Shooting with a truncated series for a Coulomb-plus-quadratic potential in four dimensions

(a) A particle in four dimensions has H = −∇² + V with V = r² − 4/r (ħ²/2m = 1). E₀ is its lowest energy. Enclose E₀ with a few terms of a Taylor series.
(b) As in (a), with V = r² − 6/r.

Bounds are rounded outwards (lower ones down, upper ones up). Gaps and percentages come from the rounded numbers as printed.

(a) The ground state has no node, so work among radial states. Here ∇²ψ = ψ″ + 3ψ′/r, with weight r³.

Solve (H − E)Pφ = 0 by a series P = Σcₙrⁿ with c₀ = 1, and cut it off, leaving (H − E)Pφ = Rφ. If P > 0 and R ≥ 0, Barta's inequality gives E₀ ≥ E. If R ≤ 0 up to a first zero of P, then Pφ cut off there is a trial state, and E₀ ≤ E.

With E = −2/3 and φ = e^(−5r/2), n(n + 2)cₙ = (5n − 3/2)cₙ₋₁ − (67/12)cₙ₋₂ + cₙ₋₄. So c₁ = (7/2)/3 = 7/6 and c₂ = (119/12 − 67/12)/8 = 13/24. Stopping there,
  P = 13r²/24 + 7r/6 + 1 > 0
  R = 13r⁴/24 + 7r³/6 − 583r²/288 + 115r/144 = (13/24)r²(r − 1/2)² + (41/24)r(r − 311/492)² + 16439r/141696 ≥ 0
so E₀ ≥ −2/3 > −0.67.

With E = 0 and φ = e^(−2r), n(n + 2)cₙ = (4n − 2)cₙ₋₁ − 4cₙ₋₂ + cₙ₋₄. So c₁ = 2/3, c₂ = (4 − 4)/8 = 0 and c₃ = (−8/3)/15 = −8/45. Stopping there,
  P(3) = 1 + 2 − 24/5 < 0
  −R = 8r⁵/45 − 62r³/45 + 67r²/45 = r²(r − 3/2)²(8r/45 + 8/45) + (16/45)r²(r − 7/4)² ≥ 0 up to r = 3
so E₀ ≤ 0.

So −0.67 ≤ E₀ ≤ 0.00, a gap of 18% of the kinetic energy (3.69). Numerically (uncertified) E₀ ≈ −0.218. On the same scale the lower bound misses it by 12%, and the upper by 5.9%.

(b) With E = −10/3 and φ = e^(−3r), n(n + 2)cₙ = (6n − 3)cₙ₋₁ − (17/3)cₙ₋₂ + cₙ₋₄. So c₁ = 3/3 = 1 and c₂ = (9 − 17/3)/8 = 5/12. Stopping there,
  P = 5r²/12 + r + 1 > 0
  R = 5r⁴/12 + r³ − 49r²/36 + 7r/12 = (343/432)r(r − 6/7)² + 5r⁴/12 + 89r³/432 ≥ 0
so E₀ ≥ −10/3 > −3.34.

With E = −14/5 and φ = e^(−5r/2), n(n + 2)cₙ = (5n − 7/2)cₙ₋₁ − (69/20)cₙ₋₂ + cₙ₋₄. So c₁ = (3/2)/3 = 1/2, c₂ = (13/4 − 69/20)/8 = −1/40 and c₃ = (−23/80 − 69/40)/15 = −161/1200. Stopping there,
  P(3) = 1 + 3/2 − 9/40 − 1449/400 < 0
  −R = 161r⁵/1200 + r⁴/40 − 7703r³/8000 + 451r²/400 = r²(r − 3/2)²(161r/1200 + 171/400) + 71r³/4000 + 53r²/320 ≥ 0 up to r = 3
so E₀ ≤ −14/5 = −2.8.

With E = −29/10 and φ = e^(−3r), n(n + 2)cₙ = (6n − 3)cₙ₋₁ − (61/10)cₙ₋₂ + cₙ₋₄. So c₁ = 3/3 = 1, c₂ = (9 − 61/10)/8 = 29/80, c₃ = (87/16 − 61/10)/15 = −53/1200 and c₄ = (−371/400 − 1769/800 + 1)/24 = −1711/19200. Stopping there,
  P(4) = 1 + 4 + 29/5 − 212/75 − 1711/75 < 0
  −R = 1711r⁶/19200 + 53r⁵/1200 − 173971r⁴/192000 + 109121r³/96000 = (1711/19200)r⁴(r − 2)² + (641/1600)r³(r − 5/3)² + 4663r⁴/64000 + 6863r³/288000 ≥ 0 up to r = 4
so E₀ ≤ −29/10 = −2.9.

So −3.34 ≤ E₀ ≤ −2.90, a gap of 8.0% of the kinetic energy (5.49). Numerically (uncertified) E₀ ≈ −3.028. On the same scale the lower bound misses it by 5.7%, and the upper bounds −2.80 and −2.90 by 4.2% and 2.3%.